Density-matrix conditions for an 11-site piece of the triangular lattice in the attractive Hubbard model

The sites, with one orbital each, lie on a triangular grid:

 1   2       3
       4   5   6
 7   8       9
  10  11

The 14 nearest-neighbour bonds are 1–2, 4–5–6, 7–8, 10–11, 2–4, 3–5, 3–6, 4–8, 5–9, 6–9, 7–10, 8–10 and 8–11. The Hamiltonian is H = −t Σ hᵢⱼ + U Σ nᵢ↑nᵢ↓, where hᵢⱼ = Σσ (c†ᵢσ cⱼσ + h.c.) hops along a bond. Here t = 1 and U = −4, so energies are in units of t.

We bound E₀, the lowest energy of this finite lattice model with nine electrons and any spin, by minimizing ⟨H⟩ under conditions that every two-electron density matrix obeys. The dual solutions are verified in interval arithmetic.

Bounds are rounded outwards (lower ones down, upper ones up, after a tiny safety margin that can shift even round values). Gaps, gains and their percentages come from the printed numbers.

The one-electron levels are −2.856, −2.562, −1.414, −0.322, 0 (twice), 1 (twice), 1.414, 1.562 and 2.177, so nine free electrons leave an open shell, with one in the two orbitals at 0. The best determinant found gives E₀ ≤ −23.109 and a Lanczos vector of spin 1/2 over 152,460 determinants gives E₀ ≤ −24.408, a correlation energy of 1.299.

Averaged over spin rotations and the eight permutations of the sites that preserve H, the one- and two-electron density matrices have 1058 distinct entries, which fix ⟨H⟩ and are tied by ⟨Σnᵢ⟩ = 9 and ⟨c†c(Σnᵢ − 9)⟩ = 0. Condition D asks for ⟨A†A⟩ ≥ 0 for every combination A of products cc, which gives blocks of 66 singlet and 55 triplet pairs. Alone, it lets all 36 electron pairs take the ground state of two electrons with the one-body terms divided by 8. That energy is at least −4.0500 for a singlet and −0.6772 for a triplet, so E₀ ≥ 36×(−4.0500) = −145.8000. This puts 2.43 electrons in one orbital.

Q does the same for c†c†, and G for c†c less a constant, with 121 charge and 121 spin operators. T1 and T2 ask for ⟨A†A + AA†⟩ ≥ 0 with A made of ccc or of c†cc, in which three-electron terms cancel. Here their terms lie on at most two sites or on one of the 18 connected triples. Symmetry splits the blocks further.

conditions | largest block | seconds | E₀ ≥ | gap/correlation energy
DQ | 29 | 1 | −145.360 | 9311%
DG | 47 | 1.8 | −25.957 | 119%
DQG | 47 | 2.2 | −25.793 | 107%
DQG + T1 | 54 | 2.3 | −25.718 | 101%
DQG + T2 terms within a bond | 47 | 2.1 | −25.780 | 106%
DQG + T2 terms on any two sites | 129 | 3.9 | −25.589 | 91%
DQG + T1 + T2 | 168 | 8.2 | −25.505 | 84%
DQG at Sᶻ = ½, without the spin average | 93 | 24 | −25.061 | 50%

The optima found violate the missing conditions by these lowest eigenvalues, for A with a unit vector of coefficients over distinct products of spin orbitals.

optimum | Q (singlet, triplet) | G (charge, spin) | T1 (spin ½, 3/2) | T2 (spin ½, 3/2)
D | −1.4, −1.4 | −8.3, −8.5 | −2.0, −1.8 | −8.4, −8.4
DQ | imposed | −3.5, −3.5 | −0.43, −0.31 | −3.5, −3.5
DG | −0.075, −0.0059 | imposed | −0.073, −0.031 | −0.087, −0.046
DQG | imposed | imposed | −0.029, −0.015 | −0.043, −0.027
DQG + T1 | imposed | imposed | imposed | −0.030, −0.018

A most violated T2 operator at the DQG optimum has 1%, 74% and 25% of its weight on one, two and three sites. Of the 0.288 that T1 and T2 gain together, T1 alone brings 26% and T2 within bonds 5%. Taking one block out of DQG lowers its unrounded bound by 119.052 for G's spin block, 0.163 for Q's singlets, 0.080 for D's singlets, 0.072 for G's charge block and 0.004 for D's triplets, and by under 0.001 for Q's triplets. Some of the uncertified optimal moments compare with the symmetry-averaged trial state's as follows.

moment | DQ | DQG | all five | trial state
⟨n₁⟩ | 0.912 | 1.248 | 1.270 | 0.772
⟨n₂⟩ | 0.858 | 0.828 | 0.824 | 1.077
⟨n₃⟩ | 0.833 | 0.691 | 0.692 | 0.874
⟨n₄⟩ | 0.852 | 1.311 | 1.355 | 0.942
⟨n₅⟩ | 0.749 | 0.717 | 0.695 | 0.748
⟨n₁↑n₁↓⟩ | 3.640 | 0.558 | 0.566 | 0.273
⟨n₂↑n₂↓⟩ | 3.415 | 0.318 | 0.311 | 0.394
⟨n₃↑n₃↓⟩ | 3.317 | 0.269 | 0.265 | 0.347
⟨n₄↑n₄↓⟩ | 3.385 | 0.557 | 0.570 | 0.267
⟨n₅↑n₅↓⟩ | 2.966 | 0.236 | 0.210 | 0.213
⟨h₁₂⟩ | 0.179 | 1.196 | 1.219 | 1.287
⟨h₂₄⟩ | 0.169 | 0.852 | 0.824 | 0.909
⟨h₃₅⟩ | 0.158 | 0.751 | 0.758 | 0.760
⟨h₃₆⟩ | 0.164 | 0.861 | 0.859 | 0.829
⟨h₄₅⟩ | 0.155 | 0.773 | 0.780 | 0.814
⟨S₁·S₂⟩ | −0.014 | −0.080 | −0.087 | −0.082
⟨S₂·S₄⟩ | −0.013 | −0.042 | −0.049 | −0.040
⟨S₃·S₅⟩ | −0.011 | −0.040 | −0.044 | −0.043
⟨S₃·S₆⟩ | −0.012 | −0.050 | −0.053 | −0.050
natural occupation 4 | 0.908 | 1.535 | 1.558 | 1.002
natural occupation 5 | 0.842 | 0.607 | 0.606 | 0.904
natural occupation 6 | 0.842 | 0.607 | 0.606 | 0.904

As the electron number N varies, the first three rungs give these lower bounds.

N | best determinant | trial spin | E₀ ≤ | DQ | DG | DQG | last gap/correlation energy
5 | −14.715 | 1/2 | −15.700 | −41.943 | −16.537 | −16.529 | 84%
6 | −17.907 | 0 | −19.167 | −61.773 | −19.314 | −19.275 | 8.6%
7 | −19.182 | 1/2 | −20.512 | −85.637 | −21.680 | −21.561 | 79%
8 | −22.107 | 0 | −23.431 | −113.516 | −23.889 | −23.723 | 22%
9 | −23.109 | 1/2 | −24.408 | −145.360 | −25.957 | −25.793 | 107%
10 | −26.147 | 0 | −27.360 | −180.997 | −27.971 | −27.812 | 37%
11 | −27.141 | 1/2 | −28.293 | −220.001 | −29.920 | −29.754 | 127%